Free energy of a lattice gas with plaquette interactions

Each site of the infinite square lattice is empty (0) or occupied (1). Every 2×2 block has Boltzmann weight 1 with just an adjacent pair or four particles; 2 with three particles; and is otherwise forbidden. Bound κ = lim Z^(1/N), where Z sums these weights on a rectangle of N sites with free boundaries. The free energy per site is −kT ln κ.

Bounds are rounded outwards (lower ones down, upper ones up), and the gaps between them come from the printed numbers.

Let λₙ and μₙ be the growth factors of Z per row on an open strip and on a cylinder, with rows of n sites. Building Z column by column instead uses a matrix S that is symmetric, because the weights are mirror symmetric. Rayleigh's principle for S, with half of a strip as trial vector, gives κ^(n−m) ≥ λₙ/λₘ for odd m < n, and tr Sⁿ gives κⁿ ≤ μₙ for even n (Calkin–Wilf).

Each growth factor is the top eigenvalue of a transfer matrix T. Rows equivalent under spatial symmetry form one class, as do those joined by a slash, which continue alike. Entry (i, j) sums the weights of all rows of class j that can follow one of class i. Rows that are forbidden, or that nothing can follow, are left out.

Strip of 1, on 0, 1: T = [1 1; 1 1], so λ₁ = 2.
Strip of 2, on 00, 01, 11: T = [0 0 1; 0 1 2; 1 4 1] has the characteristic factor x³ − 2x² − 8x + 1, so λ₂ ≈ 3.9576.
Cylinder of 2, joined both ways round, on 00, 01, 11: T = [0 0 1; 0 1 4; 1 8 1] has the characteristic factor x³ − 2x² − 32x + 1, so μ₂ ≈ 6.7316.
Strip of 3, on 000, 001, 010, 011, 101, 111: T = [0 0 0 0 0 1; 0 0 0 0 0 2; 0 0 1 4 0 4; 0 0 2 5 0 2; 0 0 0 0 1 4; 1 4 4 4 4 1] maps (2, 4, 16, 15, 9, 20) to (20, 40, 156, 147, 89, 198), so 156/16 ≤ λ₃ ≤ 40/4. Numerically, λ₃ ≈ 9.8346.
Cylinder of 3, on 000, 001, 011, 111: T = [0 0 0 1; 0 0 0 4; 0 0 1 4; 1 12 12 1] has the characteristic factor x³ − 2x² − 96x + 49, so μ₃ ≈ 10.612.
Strip of 4, on 0000, 0001, 0010, 0011, 0101, 0110, 0111, 1001, 1011, 1111: T = [0 0 0 0 0 0 0 0 0 1; 0 0 0 0 0 0 0 0 0 2; 0 0 0 0 0 0 2 0 0 4; 0 0 0 0 0 0 4 0 0 2; 0 0 0 0 1 0 4 0 2 8; 0 0 0 0 0 1 4 0 0 4; 0 0 2 4 4 2 5 0 8 2; 0 0 0 0 0 0 0 0 0 4; 0 0 0 0 2 0 8 0 1 4; 1 4 8 4 16 4 4 4 8 1] maps (13, 26, 68, 58, 156, 88, 171, 52, 137, 280) to (280, 560, 1462, 1244, 3354, 1892, 3679, 1120, 2937, 6009), so 2937/137 ≤ λ₄ ≤ 1120/52. Numerically, λ₄ ≈ 21.481.
Cylinder of 4, on 0000, 0001/0011, 0101, 0111, 1111: T = [0 0 0 0 1; 0 0 0 0 4; 0 0 1 8 16; 0 0 4 17 4; 1 32 32 16 1] maps (1, 4, 20, 14, 32) to (32, 128, 644, 446, 1025), so 446/14 ≤ μ₄ ≤ 644/20. Numerically, μ₄ ≈ 32.030.
Cylinder of 6, on 000000, 000001/000011, 000101/001011, 000111, 001001, 001111, 010101, 010111, 011011, 011111, 111111: T = [0 0 0 0 0 0 0 0 0 0 1; 0 0 0 0 0 0 0 0 0 0 4; 0 0 0 0 0 0 0 0 0 4 16; 0 0 0 0 0 0 0 0 0 16 4; 0 0 0 0 0 0 0 0 0 0 16; 0 0 0 0 0 16 0 0 0 32 4; 0 0 0 0 0 0 1 12 0 48 64; 0 0 0 0 0 0 4 33 0 72 16; 0 0 0 0 0 0 0 0 1 8 16; 0 0 12 16 0 32 16 72 4 49 4; 1 48 288 24 48 24 128 96 48 24 1] maps (1, 4, 17, 10, 16, 18, 86, 57, 19, 63, 158) to (158, 632, 2780, 1640, 2528, 2936, 13906, 9289, 3051, 10215, 25591), so 158 ≤ μ₆ ≤ 1640/10. Numerically, μ₆ ≈ 162.25.

Each eigenvalue lies between a Rayleigh quotient and the largest ratio (Tv)ᵢ/vᵢ of a positive vector (Collatz–Wielandt), and what follows uses those enclosures unrounded, or the exact values. The table skips some odd n, takes the best m, and gives the least gap so far in ln κ over the estimated entropy, Δ ≈ 0.32 per site.
n | m | κ ≥ | κ ≤ | gap/Δ | time
2 | 1 | 1.9787 | 2.5946 | 85% | <0.01 s
3 | 1 | 2.2174 | – | 49% | <0.01 s
4 | 1 | 2.2063 | 2.3790 | 22% | <0.01 s
5 | 3 | 2.3028 | – | 10% | <0.01 s
6 | 3 | 2.2768 | 2.3355 | 4.4% | <0.01 s
8 | 3 | 2.2941 | 2.3221 | 2.6% | <0.01 s
10 | 3 | 2.3007 | 2.3171 | 1.9% | 0.01 s
12 | 5 | 2.3045 | 2.3149 | 1.4% | 0.05 s
14 | 7 | 2.3070 | 2.3139 | 0.93% | 0.2 s
15 | 13 | 2.3111 | – | 0.38% | 0.2 s
16 | 9 | 2.3088 | 2.3134 | 0.31% | 0.8 s

Parity matters here: λ₃/λ₂ = 2.485 exceeds κ and μ₃^(1/3) = 2.197 is below κ. The trial vector may also weight the states 0, 1 along each side of the strip: (1, 3) lifts √(λ₃/λ₁) from 2.2174 to 2.2928, and (3, 5) lifts √(λ₅/λ₃) from 2.3028 to 2.3114.

Altogether 2.3114 ≤ κ ≤ 2.3134, so 0.83785 ≤ ln κ ≤ 0.83872. With all weights raised to the powers 1 ∓ 0.1, μ₁₆ gives κ ≤ 2.1990 and κ ≤ 2.4375. As ln κ is convex in that power, chords to κ ≥ 2.3114 bound its slope, the mean log weight per site: 0.498 ≤ ⟨ln w⟩ ≤ 0.532. So the entropy has 0.305 ≤ ln κ − ⟨ln w⟩ ≤ 0.341.